The Neumann gap of an octomino

A B · ·
· C D E
F G H ·

With ∂ψ/∂n = 0 on the boundary of these 8 unit squares, the continuum −∇² has λ₁ = 0. Bound λ₂. Where is its eigenfunction steepest?

Bounds are rounded outwards (lower ones down, upper ones up). Widths come from the printed bounds.

Let m be the mean of ψ on a square. Over adjacent pairs, Σ(m − m′)² ≤ ∫|∇ψ|², and the variance within the squares is at most ∫|∇ψ|²/π². Adding the variances between and within them gives 1/λ₂ ≤ 1/a + 1/π², where a is the gap of the squares' graph Laplacian.

Dropping GH leaves a tree. Join every pair of squares by its path. By Cauchy–Schwarz, 8/a is at most the largest total length of the paths through one link.

link | smaller side | sizes | each side's summed distances to it | total length
CD | DEH | 3, 5 | 2, 6 | 3×5 + 5×2 + 3×6 = 43
BC | AB | 2, 6 | 1, 8 | 2×6 + 6×1 + 2×8 = 34
CG | FG | 2, 6 | 1, 8 | 2×6 + 6×1 + 2×8 = 34
AB | A | 1, 7 | 0, 14 | 7 + 14 = 21
FG | F | 1, 7 | 0, 14 | 7 + 14 = 21
DE | E | 1, 7 | 0, 12 | 7 + 12 = 19
DH | H | 1, 7 | 0, 12 | 7 + 12 = 19

So a ≥ 8/43 and λ₂ ≥ 0.182. The full Laplacian has the diagonal (1, 2, 3, 3, 1, 1, 3, 2). With 0.363 taken off it, the pivots are 0.637, 0.067, −12.3, 2.72, 0.269, 0.637, 1.14, 0.011. Only C's is negative, so a > 0.363 and λ₂ ≥ 0.350. From above, try a bilinear ψ with these corner values:

 22  19  16   ·   ·
 23  14   4  −8 −11
 −9  −5  −4  −8 −11
 −9  −8  −8  −8   ·

Summed from A to H, ∫|∇ψ|² = (276 + 736 + 1336 + 544 + 54 + 60 + 76 + 64)/6 = 1573/3, ∫ψ² = (13818 + 6676 + 820 + 832 + 3276 + 2190 + 1444 + 1792)/36 = 7712/9 and ∫ψ = 1/2. Without its mean, ψ gives λ₂ ≤ 0.612. On triangles of diameter h, Crouzeix–Raviart elements with Liu's correction, and conforming linear ones, give these lower and upper bounds:

h | edges | lower | upper | width/upper | time
1 | 56 | 0.426 | 0.625 | 32% | 8 ms
1/2 | 208 | 0.475 | 0.552 | 14% | 20 ms
1/4 | 800 | 0.496 | 0.526 | 5.7% | 30 ms
1/8 | 3136 | 0.504 | 0.516 | 2.3% | 0.1 s (also bounding λ₃ to λ₆)

As the last mesh also gives λ₃ ≥ 0.740, the level is simple. An accurate trial state spends these percentages of its kinetic energy in each square, uncertified:

10 26  ·  ·
 · 40 14  2
 2  5  1  ·

B, C and D take 80% of it, on 38% of the area.